Choosing N-representability conditions beyond P, Q and G: 8 electrons in 7 orbitals of [NC···H···H]⁻ with H1 1.10 Å from C and 1.48 Å from H4

The reacting complex [NC···H···H]⁻, with H1 1.10 Å from C and 1.48 Å from H4, in a straight line. It lies along z. Bond lengths in Å: C–N 1.14. We keep 8 electrons in 7 localized RHF/def2-SVP orbitals, and freeze the other 8. Filled in the mean field: 1 = σ(H1–C), 2 = πx(C–N), 3 = πy(C–N), 4 = s(H4). Empty: 5 = πx*(C–N), 6 = πy*(C–N), 7 = σ*(H1–C).

H = Σ h_pq E_pq + ½ Σ (pq|rs)(E_pq E_rs − δ_qr E_ps), where E_pq = a_p†a_q + b_p†b_q, and a and b annihilate up and down electrons. Our bounds are for this finite model, defined by these rounded integrals, with h_pq = h_qp, (pq|rs) = (qp|rs) = (rs|pq) and all others zero. Repulsion integrals under 4 were replaced by their mean field. All energies are in millihartree.
h11 = −3276, h22 = −2872, h33 = −2872, h44 = −1807, h55 = −2594, h66 = −2594, h77 = −2147, h14 = −9, h17 = 204, h25 = −141, h36 = −141, h47 = −253
(11|11) = 707, (11|22) = 379, (11|33) = 379, (11|44) = 279, (11|55) = 447, (11|66) = 447, (11|77) = 626, (22|22) = 532, (22|33) = 489, (22|44) = 172, (22|55) = 525, (22|66) = 487, (22|77) = 328, (33|33) = 532, (33|44) = 172, (33|55) = 487, (33|66) = 525, (33|77) = 328, (44|44) = 505, (44|55) = 187, (44|66) = 187, (44|77) = 360, (55|55) = 555, (55|66) = 512, (55|77) = 384, (66|66) = 555, (66|77) = 384, (77|77) = 655
(12|12) = 18, (13|13) = 18, (14|14) = 9, (15|15) = 43, (16|16) = 43, (17|17) = 136, (23|23) = 22, (25|25) = 149, (26|26) = 15, (27|27) = 8, (35|35) = 15, (36|36) = 149, (37|37) = 8, (47|47) = 53, (56|56) = 22, (57|57) = 19, (67|67) = 19
(11|14) = −7, (11|17) = −33, (11|25) = 116, (11|36) = 116, (11|47) = 90, (22|14) = −19, (22|17) = −73, (22|25) = −46, (22|36) = −40, (22|47) = 41, (33|14) = −19, (33|17) = −73, (33|25) = −40, (33|36) = −46, (33|47) = 41, (44|14) = 15, (44|17) = 51, (44|25) = 31, (44|36) = 31, (44|47) = −60, (55|14) = −22, (55|17) = −90, (55|25) = −14, (55|36) = −15, (55|47) = 51, (66|14) = −22, (66|17) = −90, (66|25) = −15, (66|36) = −14, (66|47) = 51, (77|14) = 13, (77|17) = 43, (77|25) = 97, (77|36) = 97, (77|47) = 74
(12|15) = 26, (12|27) = −10, (12|45) = −4, (12|57) = −16, (13|16) = 26, (13|37) = −10, (13|46) = −4, (13|67) = −16, (14|17) = 32, (14|25) = −5, (14|36) = −5, (14|47) = 4, (15|24) = −4, (15|27) = −16, (15|45) = −6, (15|57) = −25, (16|34) = −4, (16|37) = −16, (16|46) = −6, (16|67) = −25, (17|25) = −31, (17|36) = −31, (17|47) = 4, (23|56) = 19, (25|36) = 119, (25|47) = 16, (26|35) = 15, (27|57) = 12, (36|47) = 16, (37|67) = 12, (45|57) = 5, (46|67) = 5

How cheaply can we bound the energy E of the lowest singlet to within 1.5? The variational 2-RDM (two-electron reduced density matrix) lower bound, or bootstrap, is a semidefinite program. Its unknowns are the one- and two-body moments (expectation values), and it minimizes ⟨H⟩ under conditions that the true state meets. The moments that it finds, the minimizer, need not be those of any state. They can be taken real, and averaged over spin rotations and the changes of orbitals' signs that leave H unchanged. We start with the sum rules ⟨N⟩ = 8, ⟨E_pq N⟩ = 8⟨E_pq⟩ and ⟨S²⟩ = 0, and with ⟨O†O⟩ ≥ 0 for every O that removes two electrons (the P condition), adds two (Q) or moves one (G). At each step we try further conditions, going on to larger ones, up to a limit, if none gains much. We shortlist them by their results, and from that list keep the cheapest that meets the target, or else the cheapest that gains at least three quarters as much as the best.

For orbital 1, say, α1 = a1†a1, β1 = b1†b1, α1′ = 1 − α1, n1 = E11, m1 = 2 − n1, S1 is its spin, and z1, s1 and d1 project on zero, single and double occupation. A configuration lists the number of electrons in each orbital. The upper bound comes from a truncated configuration-interaction (CI) trial state, here multireference CISD (up to two electrons moved from 2222000 or 2112110), at −12121.25. Its main configurations, with their weights rounded down, are 2222000 93.5%, 2112110 2.1%, 2022200 1.5%, 2202020 1.5%, 0222002 0.37%, 2002220 0.12%. We build several such states with the help of full CI, which is affordable here, and pick one with a small error. Full CI also guides the search, by showing how much is left to gain. Numbers are computed in floating point unless they are called proved. Proved bounds are rounded outwards. Unproved energies and gains can be off by 1 in their last digit, as we round them so that they add up. Working uses the printed numbers, an expectation value given without working uses the unrounded moments, and a 0 may be a small number rounded.

Step 1. P, Q and G give −12130.26, which leaves a gap of 9.01. We show a few of the moments, rounded, in units of 10⁻⁴. We mostly pick ones that differ a lot from the trial state's, or that a test below depends on.
moment | meaning | trial state | minimizer
m1m2 | holes in σ(H1–C) times holes in πx(C–N) | 15 | 149
m1n5 | holes in σ(H1–C) times electrons in πx*(C–N) | 41 | 209
m1n6 | holes in σ(H1–C) times electrons in πy*(C–N) | 41 | 209
m1n7 | holes in σ(H1–C) times electrons in σ*(H1–C) | 179 | 296
m4n7 | holes in s(H4) times electrons in σ*(H1–C) | 36 | 122
E71² | a pair from σ(H1–C) to σ*(H1–C) | −1223 | −1507
E52E63 | electrons from πx(C–N) to πx*(C–N) and from πy(C–N) to πy*(C–N) | −2797 | −3102
Against the trial state, the minimizer changes the terms of H that move no electrons by +13.0. Among the others, it saves most on moving two electrons from πx(C–N) and πy(C–N) to πx*(C–N) and πy*(C–N) (−7.4), then a pair from σ(H1–C) to σ*(H1–C) (−3.9), then a pair from πx(C–N) to πx*(C–N) (−2.6).
With K = n5 + n6 + n7 electrons excited, ⟨K(K − 1)⟩/⟨K⟩ would be 1 for double excitations alone. It is 1.10 in the trial state and 1.48 in the minimizer, whose excitations come in larger bunches.

Erdahl's T1 condition is ⟨O†O + OO†⟩ ≥ 0 for any sum O of products of three annihilators. The three-body terms cancel. T2 is like T1, but for products of a creator followed by two annihilators. The negative eigenvalues of the whole T1 matrix, over spin orbitals, add up to −1192 in those units, with most weight on products of the orbitals 147 (13%), 157 (11%), 167 (11%) and 117 (4%). Those of T2 add up to −5976, led by 2†17 (3%), 3†17 (3%), 7†17 (3%) and 1†23 (2%).

To find the numbered tests, we scan thousands of simple inequalities at the minimizer, and pick a few that it breaks, favouring short ones with a large estimated gain.

(1) X = α1′ + α4′ − α7 takes integer values, so X(X − 1) ≥ 0.
⟨½X(X − 1)⟩ = ⟨α7 + α1′α4′ − α1′α7 − α4′α7⟩ = 80 + 9 − 74 − 32 = −17, which is impossible. The trial state gives 5.2. Mixing in 17/22.2 ≈ 77% of the trial state would repair it, so alone it can close at most that much of the gap.

(2) X = m1 + m4 − n7, or 4 less the electrons in σ(H1–C), s(H4) and σ*(H1–C), takes integer values, so X² ≥ X.
⟨X⟩ = ⟨m1 + m4 − n7⟩ = 188 + 76 − 160 = 104
⟨X²⟩ = ⟨m1 + m4 + n7 + 2 z1 + 2 z4 + 2 d7 + 2 m1m4 − 2 m1n7 − 2 m4n7⟩ = 188 + 76 + 160 + 2(90) + 2(21) + 2(78) + 2(47) − 2(296) − 2(122) = 60
⟨½X(X − 1)⟩ = ½(60) − ½(104) = −22, which is impossible. The trial state gives 14.2.

Braces limit O to some orbitals. Three sets in braces give the orbitals for each of O's three factors. Doublet or quartet limits O to that spin. We can ask that a few orbitals have a positive reduced density matrix, with only the electron numbers and spins that the other orbitals can complete. Its higher moments are new unknowns, shared with any other condition on those orbitals.
A condition's cost is its number of Lagrange multipliers: one for an equation or inequality, and r(r + 1)/2 for each spin block with r rows, which makes 3724 for P, Q and G. Its least eigenvalue is that of its matrix at the current minimizer, in the moments' units, with a row for each distinct product of operators. Its gain is the rise in the bound when we add it and solve again. A density matrix has a row for each allowed state. Higher moments are chosen to make the least eigenvalue as large as possible, even where kept conditions share them.
To search for good orbitals for a type of condition, we estimate the gains of many choices, solve with up to three of the most promising, and list the best. Other candidates may just take the orbitals of a numbered test. In all we solve with 15 conditions, and list 7.
condition | cost | least eigenvalue | gain
(1) alone | 1 | – | 0.71
(2) for every choice of orbitals | 35 | – | 0.24
T2 on {1,4,7}†{7}{3,6} | 99 | −28 | 0.60
density matrix of {1,4,7} | 105 | −1.8 | 1.56
T1 on {1,4,5,7} | 220 | −18 | 1.42
quartet T2 on {1,3,6,7} | 300 | −24 | 0.64
T1 on {4,7}{1,5,7}{1,2,4,5} | 480 | −27 | 1.66
We keep the density matrix of {1,4,7}, and the gap falls to 7.45.

Step 2.
moment | meaning | trial state | minimizer
z1 | σ(H1–C) empty | 51 | 79
m1m2 | holes in σ(H1–C) times holes in πx(C–N) | 15 | 164
m1m3 | holes in σ(H1–C) times holes in πy(C–N) | 15 | 164
S1·S6 | spin correlation of σ(H1–C) and πy*(C–N) | 1 | 16
E52E63 | electrons from πx(C–N) to πx*(C–N) and from πy(C–N) to πy*(C–N) | −2797 | −3075
⟨K(K − 1)⟩/⟨K⟩ is 1.47, against 1.10 in the trial state.

The negative eigenvalues of T1 add up to −1186, led by 157 (13%), 167 (13%), 235 (8%) and 236 (8%). Those of T2 add up to −5451, led by 1†23 (4%), 2†17 (4%), 3†17 (4%) and 2†16 (3%).

(3) The spin of πy*(C–N) can couple to σ(H1–C) only while that holds one electron, and S1·S6 is −¾ in a singlet and ¼ in a triplet. So S1·S6 ≤ ¼ s1.
⟨¼ s1 − S1·S6⟩ = ¼(15) − 16 = −12.25, which is impossible. The trial state gives 5.6. So alone it can close at most 12.25/17.85 ≈ 69% of the gap.

(4) W = 3 S1·S3 + 2 S1·S2 vanishes unless σ(H1–C) has an unpaired electron. If only orbital 3 has one too, W ≥ −9/4, and if only 2 has, W ≥ −3/2. If both have, W is 5/4 in the quartet and −5/4 ± ½√7 in the doublets. So, rounding down, W ≥ −(21/8) s1.
⟨(21/8) s1 + 3 S1·S3 + 2 S1·S2⟩ = (21/8)(15) + 3(−20) + 2(−20) ≈ −61, which is impossible. The trial state gives 24.4.

T2′ extends T2 by letting each of its two squares add its own single annihilators, on any of the same orbitals, to O.
We solve with 26 conditions, and list 11.
condition | cost | least eigenvalue | gain
(3) alone | 1 | – | 0.02
T1 on {1,6,7} | 37 | −27 | 0.04
(3) for every choice of orbitals | 42 | – | 0.12
density matrix of {1,2,3} | 105 | −0.75 | 0.11
T1 on {1,7}{1,7}{2,3,5,6} | 146 | −34 | 0.60
quartet T2 on {1,2,5,7} | 300 | −27 | 0.50
T2 on {1,2,3,4}†{1}{5,6,7} | 378 | −19 | 1.07
T2′ on {1,3,6} | 606 | −20 | 0.07
T2 on {2,3,5,6}†{2,3}{5,6} | 664 | −39 | 0.45
T1 on {1,4,5,6,7} | 875 | −27 | 0.84
T1 on {5,6}{1,2,3}{1,2,3,5,6,7} | 1023 | −44 | 1.42
We keep T2 on {1,2,3,4}†{1}{5,6,7}, and the gap falls to 6.38.

Step 3.
moment | meaning | trial state | minimizer
m1n5 | holes in σ(H1–C) times electrons in πx*(C–N) | 41 | 158
m1n6 | holes in σ(H1–C) times electrons in πy*(C–N) | 41 | 158
m2n5 | holes in πx(C–N) times electrons in πx*(C–N) | 922 | 1082
E52E63 | electrons from πx(C–N) to πx*(C–N) and from πy(C–N) to πy*(C–N) | −2797 | −3007
E63E25 | electrons from πy(C–N) to πy*(C–N) and from πx*(C–N) to πx(C–N) | 712 | 835
⟨K(K − 1)⟩/⟨K⟩ is 1.34, against 1.10 in the trial state.

The negative eigenvalues of T1 add up to −571, led by 157 (8%), 167 (8%), 147 (6%) and 235 (5%). Those of T2 add up to −3145, led by 1†23 (3%), 5†25 (3%), 6†36 (3%) and 2†16 (2%).

(5) This tests the amplitude for moving two electrons from πy(C–N) and πx*(C–N) to πx(C–N) and πy*(C–N) with the T2 operators u = b3†a2b5, v = b3†a1b7, w = b6†a5b5 and x = b3†b2a5, writing (u,v) for ⟨u†v + vu†⟩.
(u,u) = ⟨α2β3′β5 + α2′β3β5′⟩ = ⟨α2′ − α2′β3′ − α2′β5 + β3′β5⟩ = 329 − 106 − 221 + 57 = 59
(v,v) = ⟨α1β3′β7 + α1′β3β7′⟩ = ⟨α1′ − α1′β3′ − α1′β7 + β3′β7⟩ = 88 − 34 − 60 + 17 = 11
(w,w) = ⟨α5β5β6′ + α5′β5′β6⟩ = ⟨β6 + α5β5 − α5β6 − β5β6⟩ = 347 + 217 − 127 − 56 = 381
(x,x) = ⟨β2β3′α5 + β2′β3α5′⟩ = ⟨β2′ − β2′β3′ − β2′α5 + β3′α5⟩ = 329 − 41 − 221 + 103 = 170
(u,v) = ⟨a1†b7†b5a2⟩ = 15
(u,w) = ⟨−a2†b6†b3a5⟩ = −159
(u,x) = ⟨−a2†b5†b2a5⟩ = −99
(v,w) = 0
(v,x) = ⟨−a1†b7†b2a5⟩ = −9
(w,x) = ⟨−b2†b6†b5b3⟩ = 258
For O = 4u − 3v + 3w − 2x, (O,O) = 16(59) + 9(11) + 9(381) + 4(170) − 24(15) + 24(−159) − 16(−99) − 18(0) + 12(−9) − 12(258) = −644, which is impossible. The trial state gives 429.

Three-positivity is ⟨O†O⟩ ≥ 0 for every O with terms of degree one and three, with the three-body moments as new unknowns.
We solve with 25 conditions, and list 12.
condition | cost | least eigenvalue | gain
(5) with any coefficients | 10 | −17 | 0.12
quartet T2 on {2,3,5,6} | 300 | −14 | 0.24
T2 on {3,6}†{5,7}{1,2,5} | 308 | −23 | 0.14
T1 on {1,4,5,6,7} | 875 | −13 | 0.81
density matrix of {1,2,5,7} | 902 | −0.64 | 0.94
T1 on {5,6}{1,2,3}{1,2,3,5,6,7} | 1023 | −29 | 0.98
three-positivity on {1,2,5} | 1094 | −4.4 | 0.06
T2 on {2,3,6}†{2,5,6}{2,3,5,6} | 1206 | −23 | 0.40
T1 on {1,5,6}{1,2,3,5}{1,5,6,7} | 1217 | −31 | 1.22
T2 on {2,3,5,6}†{2,3,6}{2,3,5,6} | 2130 | −27 | 0.45
T1 on {1,2,3,5,6,7} | 2695 | −34 | 1.52
quartet T2 on {1,2,3,5,6}†{1,2,3,5,6}{2,3,5,6,7} | 2850 | −26 | 1.45
We keep T1 on {1,5,6}{1,2,3,5}{1,5,6,7}, and the gap falls to 5.16.

Step 4.
moment | meaning | trial state | minimizer
n5 | electrons in πx*(C–N) | 596 | 677
n6 | electrons in πy*(C–N) | 596 | 677
m1n7 | holes in σ(H1–C) times electrons in σ*(H1–C) | 179 | 224
m4n7 | holes in s(H4) times electrons in σ*(H1–C) | 36 | 60
E52E63 | electrons from πx(C–N) to πx*(C–N) and from πy(C–N) to πy*(C–N) | −2797 | −3010
Against the trial state, the minimizer changes the terms of H that move no electrons by +9.1. Among the others, it saves most on moving two electrons from πx(C–N) and πy(C–N) to πx*(C–N) and πy*(C–N) (−5.0), then a pair from πy(C–N) to πy*(C–N) (−2.2), then a pair from πx(C–N) to πx*(C–N) (−2.2).

The negative eigenvalues of T1 add up to −326, led by 147 (9%), 256 (7%), 356 (7%) and 235 (6%). Those of T2 add up to −2078, led by 6†36 (3%), 5†25 (3%), 3†36 (2%) and 2†25 (2%).

(6) This tests the amplitude for moving two electrons from πx(C–N) and πx*(C–N) to σ(H1–C) and σ*(H1–C) with the T1 operators u = a1a4a7, v = a2a4a5 and w = a3a4a6.
(u,u) = ⟨α1α4α7 + α1′α4′α7′⟩ = ⟨α7 + α1′α4′ − α1′α7 − α4′α7⟩ = 71 + 2 − 56 − 17 = 0
(v,v) = ⟨α2α4α5 + α2′α4′α5′⟩ = ⟨α5 + α2′α4′ − α2′α5 − α4′α5⟩ = 339 + 5 − 312 − 7 = 25
(w,w) = ⟨α3α4α6 + α3′α4′α6′⟩ = ⟨α6 + α3′α4′ − α3′α6 − α4′α6⟩ = 338 + 5 − 312 − 7 = 24
(u,v) = ⟨a1†a7†a5a2⟩ = 7
(u,w) = ⟨a1†a7†a6a3⟩ = 7
(v,w) = ⟨a3†a6†a5a2⟩ = −8
For O = 4u − v − w, (O,O) = 16(0) + 25 + 24 − 8(7) − 8(7) + 2(−8) = −79, which is impossible. The trial state gives 38.

We solve with 15 conditions, and list 8.
condition | cost | least eigenvalue | gain
(6) with any coefficients | 6 | −4.2 | 0.06
T1 on {4}{1,2,3}{5,6,7} | 216 | −4.2 | 0.06
quartet T2 on {1,2,4,5,7} | 1275 | −11 | 0.16
T1 on {1,3,4,5,6,7} | 2695 | −13 | 0.82
T1 on {1,2,3,5,6,7} | 2695 | −16 | 0.30
T2′ on {1,2,5,7} | 2928 | −12 | 0.10
all of T1 | 6958 | −18 | 1.53
T2′ on {2,3,5,6,7}†{2,5,6}{2,3,5,6,7} | 7705 | −33 | 0.24
We keep all of T1, and the gap falls to 3.63.

Step 5.
moment | meaning | trial state | minimizer
m2 | holes in πx(C–N) | 582 | 638
n5 | electrons in πx*(C–N) | 596 | 660
n6 | electrons in πy*(C–N) | 596 | 660
E52² | a pair from πx(C–N) to πx*(C–N) | −2531 | −2668
E52E63 | electrons from πx(C–N) to πx*(C–N) and from πy(C–N) to πy*(C–N) | −2797 | −2997

The whole T1 matrix has hardly any negative part. The negative eigenvalues of T2 add up to −450, led by 5†25 (4%), 6†36 (4%), 1†17 (4%) and 2†25 (4%).

We solve with 9 conditions, and list 5.
condition | cost | least eigenvalue | gain
T1 on {1,2,3,4,5} | 875 | 2.7 | 0.00
quartet T2 on {1,3,4,6,7} | 1275 | −1.7 | 0.01
quartet T2 | 10878 | −5.4 | 0.27
T2 on {1,2,3,5,6,7}†{1,6,7}{1,2,3,5,6,7} | 15831 | −4.4 | 0.20
T2′ on {1,2,3,5,6,7} | 30201 | −21 | 1.51
We keep T2′ on {1,2,3,5,6,7}, and the gap falls to 2.12.

In one more step we solve with 4 conditions, but the one that we would keep narrows the gap by only 5%. We stop without it.

These five additions cost 38859, and fall short of the target. Leaving out each addition in turn would lose 0.00, 0.00, 0.00, 0.26 and 1.51. For comparison, P, Q and G would leave 3.81 with all of T1 at a cost of 6958, or 1.52 with all of T2′ at a cost of 74781.

For the conditions that we kept, the Lagrange multipliers write H as a constant plus terms with nonnegative expectation values (a sum-of-squares certificate, too long to print). Rounding them and the trial state, checking in exact arithmetic and rounding the result outwards proves −12123.37 ≤ E ≤ −12121.24.
Evaluating the certificate in the trial state shows where the remaining gap is, rounded so as to add up: 0.14 in Q, 0.77 in G, 0.01 in the density matrix of {1,4,7}, 0.24 in all of T1 and 0.96 in T2′ on {1,2,3,5,6,7}. The other conditions have under 0.01 each. Full CI gives −12122.03, so 0.78 of the gap is the trial state's own error.